Spectral gap of a quantum graph with seven vertices and 14 wires

The wires are AE, BC, BE, BF, CD, DE, DG, EG, FG of length 1; AB, AF, AG, CE, DF of length 3. The Hamiltonian is −d²/dx², with ψ continuous and outgoing slopes that add up to zero at each vertex, so λ₁ = 0. Bound the gap λ₂. Does deleting a wire raise it or lower it?

Bounds are rounded outwards (lower ones down, upper ones up). Percentages and ratios come from the printed bounds.

No single cut disconnects the graph, so rearrangement compares it with a ring of the same length 24: λ₂ ≥ π²/144 ≥ 0.0685.

From above, take ψ linear on each wire, with A = 12, B = −2, C = −10, D = −7, E = −2, F = 0, G = −1.

wire | ℓ | ∫ψ′² | ∫ψ | ∫ψ²
AB | 3 | 196/3 | 15 | 124
AE | 1 | 196 | 5 | 124/3
AF | 3 | 48 | 18 | 144
AG | 3 | 169/3 | 33/2 | 133
BC | 1 | 64 | −6 | 124/3
BE | 1 | 0 | −2 | 4
BF | 1 | 4 | −1 | 4/3
CD | 1 | 9 | −17/2 | 73
CE | 3 | 64/3 | −18 | 124
DE | 1 | 25 | −9/2 | 67/3
DF | 3 | 49/3 | −21/2 | 49
DG | 1 | 36 | −4 | 19
EG | 1 | 1 | −3/2 | 7/3
FG | 1 | 1 | −1/2 | 1/3
all | 24 | 1630/3 | −2 | 779

With its mean removed, λ₂ ≤ (1630/3)/(779 − (−2)²/24) = 3260/4673 ≤ 0.6977.

On all such functions, ∫ψ′² − 0.69∫ψ² has the diagonal (−0.3, 1.953, 1.183, 1.953, 2.723, 0.8267, 1.953) and the off-diagonals −1.115 for ℓ = 1 and −0.6783 for ℓ = 3. Of its pivots −0.300, 3.49, 0.827, 0.450, 1.73, 1.36, 1.90, one is negative, so these functions' gap exceeds 0.69. The rest of a general ψ vanishes at the vertices, adds its energy without a cross term, and costs at least π²/9. By Cauchy–Schwarz, 1/λ₂ ≤ 1/0.69 + 9/π², so λ₂ ≥ 0.4235. Dividing the wires into equal elements, the same two arguments give:

length | nodes | lower | upper | width/upper | time
1 | 17 | 0.495 | 0.522 | 5.2% | 1 ms
1/2 | 41 | 0.4991 | 0.5056 | 1.3% | 4 ms
1/4 | 89 | 0.5000 | 0.5016 | 0.32% | 10 ms
1/8 | 185 | 0.50022 | 0.50062 | 0.080% | 30 ms

On a wire of length ℓ, a solution of energy k² is fixed by its end values, which allows an exact count. The number of levels below k² is Σ⌊kℓ/π⌋ plus the number of negative Gaussian pivots of the vertex matrix with diagonal Σ cot kℓ and off-diagonals −1/sin kℓ.

Here every kℓ is below π, so only the pivots count.

k | pivots, A to G | count
0.70731 | −0.674, 4.94, 1.25, 0.993, 0.224, 2.02, 0.018 | 1
0.70732 | −0.674, 4.94, 1.25, 0.993, 0.220, 2.02, −0.049 | 2

The count alone gives 0.500287 ≤ λ₂ ≤ 0.500302, and its lower bound is 7.3 times the first one.

Deleting a wire removes both a connection and some length. The same count is repeated for each wire.

deleted | trial ψ at its vertices | new λ₂ ≥ | new λ₂ ≤ | change of midpoint
AB | 12, −2 | 0.49504 | 0.49505 | −1.0%
AE | 12, −2 | 0.31643 | 0.31644 | −37%
AG | 12, −1 | 0.51452 | 0.51453 | +2.8%
AF | 12, 0 | 0.50859 | 0.50860 | +1.7%
BC | −2, −10 | 0.40703 | 0.40704 | −19%
CE | −10, −2 | 0.54506 | 0.54507 | +8.9%
DF | −7, 0 | 0.50244 | 0.50245 | +0.43%
DG | −7, −1 | 0.44592 | 0.44593 | −11%
DE | −7, −2 | 0.47295 | 0.47296 | −5.5%
CD | −10, −7 | 0.46393 | 0.46394 | −7.3%
BF | −2, 0 | 0.42132 | 0.42133 | −16%
EG | −2, −1 | 0.49201 | 0.49202 | −1.7%
FG | 0, −1 | 0.49295 | 0.49297 | −1.5%
BE | −2, −2 | 0.50189 | 0.50190 | +0.32%

Among these, the largest rise is 8.9%, for CE, and the largest fall is 37%, for AE.